Bounds without integrals for a well between two plateaus

(a) A particle on the line has H = −d²/dx² + V with V = 4 tanh⁴x + 2 tanh x (ħ²/2m = 1). E₀ is its lowest energy. Enclose E₀ between the extremes of local energies.
(b) As in (a), with V = 8 tanh⁴x + 2 tanh x.
(c) As in (a), with V = 60 tanh⁴x + 2 tanh x.

Bounds are rounded outwards (lower ones down, upper ones up). Gaps and percentages come from the rounded numbers as printed.

(a) Put t = tanh x ∈ (−1, 1), so that t′ = 1 − t² and V = 4t⁴ + 2t, which tends to 2 on the left and 6 on the right.

The positive function φ = exp(−∫W dx) has the local energy U = Hφ/φ = V + W′ − W². Barta's inequality gives E₀ ≥ inf U. If φ has finite energy, its energy is an average of U, so E₀ ≤ sup U too.

With W = bt + a, U = 4t⁴ − (b² + b)t² + (2 − 2ab)t + b − a², and inf U is largest near a = 0.698 and b = 1.43. For W = 4t/3 + 2/3,
  W′ = 4/3 − 4t²/3 and W² = 16t²/9 + 16t/9 + 4/9
  U = 4t⁴ − 28t²/9 + 2t/9 + 8/9
  U − 1/8 = 4t⁴ − 28t²/9 + 2t/9 + 55/72 = 4(t² − 5/12)² + (2/9)(t + 1/2)² + 1/72 ≥ 0
so E₀ ≥ 1/8 > 0.12.

The same form can make sup U small instead. For W = 5t/2 + 3/2,
  W′ = 5/2 − 5t²/2 and W² = 25t²/4 + 15t/2 + 9/4
  U = 4t⁴ − 35t²/4 − 11t/2 + 1/4
  6/5 − U = −4t⁴ + 35t²/4 + 11t/2 + 19/20 = (t + 1/3)²[(t + 1)(20/3 − 4t) + 187/576] + (245/576)(t + 67/105)² ≥ 0
so E₀ ≤ 6/5 = 1.2. Here W runs from −1 to 4, so φ decays at both ends.

With W = kt³ + bt + a, U = −k²t⁶ + (−2bk − 3k + 4)t⁴ − 2akt³ + (−b² − b + 3k)t² + (2 − 2ab)t + b − a², and inf U is largest near a = 0.556, b = 1.04 and k = 0.762. For W = 3t³/4 + 21t/20 + 11/20,
  W′ = −9t⁴/4 + 6t²/5 + 21/20 and W² = 9t⁶/16 + 63t⁴/40 + 33t³/40 + 441t²/400 + 231t/200 + 121/400
  U = −9t⁶/16 + 7t⁴/40 − 33t³/40 + 39t²/400 + 169t/200 + 299/400
  U − 7/16 = (t + 1)[(1 − t)[(t + 1/2)²[(9/16)(t − 1/2)² + 277/9760] + (625/976)(t + 311/500)²] + 1/50] ≥ 0
so E₀ ≥ 7/16 > 0.43.

So 0.43 ≤ E₀ ≤ 1.20, a gap of 57% of the zero-point energy (1.34). Numerically (uncertified) E₀ ≈ 0.590. On the same scale the lower bounds 0.12 and 0.43 miss it by 35% and 12%, and the upper by 46%.

(b) Put t = tanh x ∈ (−1, 1), so that t′ = 1 − t² and V = 8t⁴ + 2t, which tends to 6 on the left and 10 on the right.

With W = bt + a, U = 8t⁴ − (b² + b)t² + (2 − 2ab)t + b − a², and inf U is largest near a = 0.569 and b = 1.76. For W = 2t + 1/2,
  W′ = 2 − 2t² and W² = 4t² + 2t + 1/4
  U = 8t⁴ − 6t² + 7/4
  U − 5/8 = 8t⁴ − 6t² + 9/8 = 8(t² − 3/8)² ≥ 0
so E₀ ≥ 5/8 > 0.62.

The same form can make sup U small instead. For W = 3t + 1,
  W′ = 3 − 3t² and W² = 9t² + 6t + 1
  U = 8t⁴ − 12t² − 4t + 2
  19/8 − U = −8t⁴ + 12t² + 4t + 3/8 = (t + 1/6)²[(t + 1)(32/3 − 8t) + 106/207] + (32/207)(t + 31/48)² ≥ 0
so E₀ ≤ 19/8 < 2.38. Here W runs from −2 to 4, so φ decays at both ends.

With W = kt³ + bt + a, U = −k²t⁶ + (−2bk − 3k + 8)t⁴ − 2akt³ + (−b² − b + 3k)t² + (2 − 2ab)t + b − a², and inf U is largest near a = 0.532, b = 1.56 and k = 0.905. For W = 7t³/8 + 25t/16 + 1/2,
  W′ = −21t⁴/8 + 17t²/16 + 25/16 and W² = 49t⁶/64 + 175t⁴/64 + 7t³/8 + 625t²/256 + 25t/16 + 1/4
  U = −49t⁶/64 + 169t⁴/64 − 7t³/8 − 353t²/256 + 7t/16 + 21/16
  U − 2063/2048 = (t + 1/2)²[(t − 2/3)²[(1 − t)(49t/64 + 49/48) + 803/768] + (1393/4608 − 913t/3456)] + 17t²/1024 ≥ 0
so E₀ ≥ 2063/2048 > 1.00.

The same form can make sup U small instead. For W = 5t³/4 + 63t/40 + 11/20,
  W′ = −15t⁴/4 + 87t²/40 + 63/40 and W² = 25t⁶/16 + 63t⁴/16 + 11t³/8 + 3969t²/1600 + 693t/400 + 121/400
  U = −25t⁶/16 + 5t⁴/16 − 11t³/8 − 489t²/1600 + 107t/400 + 509/400
  131/100 − U = (t − 1/5)²[(25/16)(t² + t/5 − 2/5)² + (17/16)(t + 62/85)² + 2901/309400] + (867/145600)(t + 74/85)² ≥ 0
so E₀ ≤ 131/100 = 1.31. Here W runs from −91/40 to 27/8, so φ decays at both ends.

So 1.00 ≤ E₀ ≤ 1.31, a gap of 17% of the zero-point energy (1.82). Numerically (uncertified) E₀ ≈ 1.224. On the same scale the lower bounds 0.62 and 1.00 miss it by 33% and 12%, and the upper bounds 2.38 and 1.31 by 64% and 4.7%.

(c) Put t = tanh x ∈ (−1, 1), so that t′ = 1 − t² and V = 60t⁴ + 2t, which tends to 58 on the left and 62 on the right.

With W = bt³ + at, U = −b²t⁶ + (−2ab − 3b + 60)t⁴ + (−a² − a + 3b)t² + 2t + a, and inf U is largest near a = 3.15 and b = 4.28. For W = 4t³ + 3t,
  W′ = −12t⁴ + 9t² + 3 and W² = 16t⁶ + 24t⁴ + 9t²
  U = −16t⁶ + 24t⁴ + 2t + 3
  U − 5/2 = −16t⁶ + 24t⁴ + 2t + 1/2 = (t + 1/4)²[(t − 1/4)²[16(t + 1)(1 − t) + 6] + 29/16] + (t + 35/64)² + 7/4096 ≥ 0
so E₀ ≥ 5/2 = 2.5.

The same form can make sup U small instead. For W = 4t³ + 4t,
  W′ = −12t⁴ + 8t² + 4 and W² = 16t⁶ + 32t⁴ + 16t²
  U = −16t⁶ + 16t⁴ − 8t² + 2t + 4
  25/6 − U = 16t⁶ − 16t⁴ + 8t² − 2t + 1/6 = (t − 1/6)²[16(t² + t/6 − 1/2)² + (8/9)(t − 4/3)² + 1054/3429] + (961/1143)(t + 17/279)² ≥ 0
so E₀ ≤ 25/6 < 4.17. Here W runs from −8 to 8, so φ decays at both ends.

So 2.50 ≤ E₀ ≤ 4.17, a gap of 45% of the zero-point energy (3.73). Numerically (uncertified) E₀ ≈ 3.425. On the same scale the lower bound misses it by 25%, and the upper by 20%.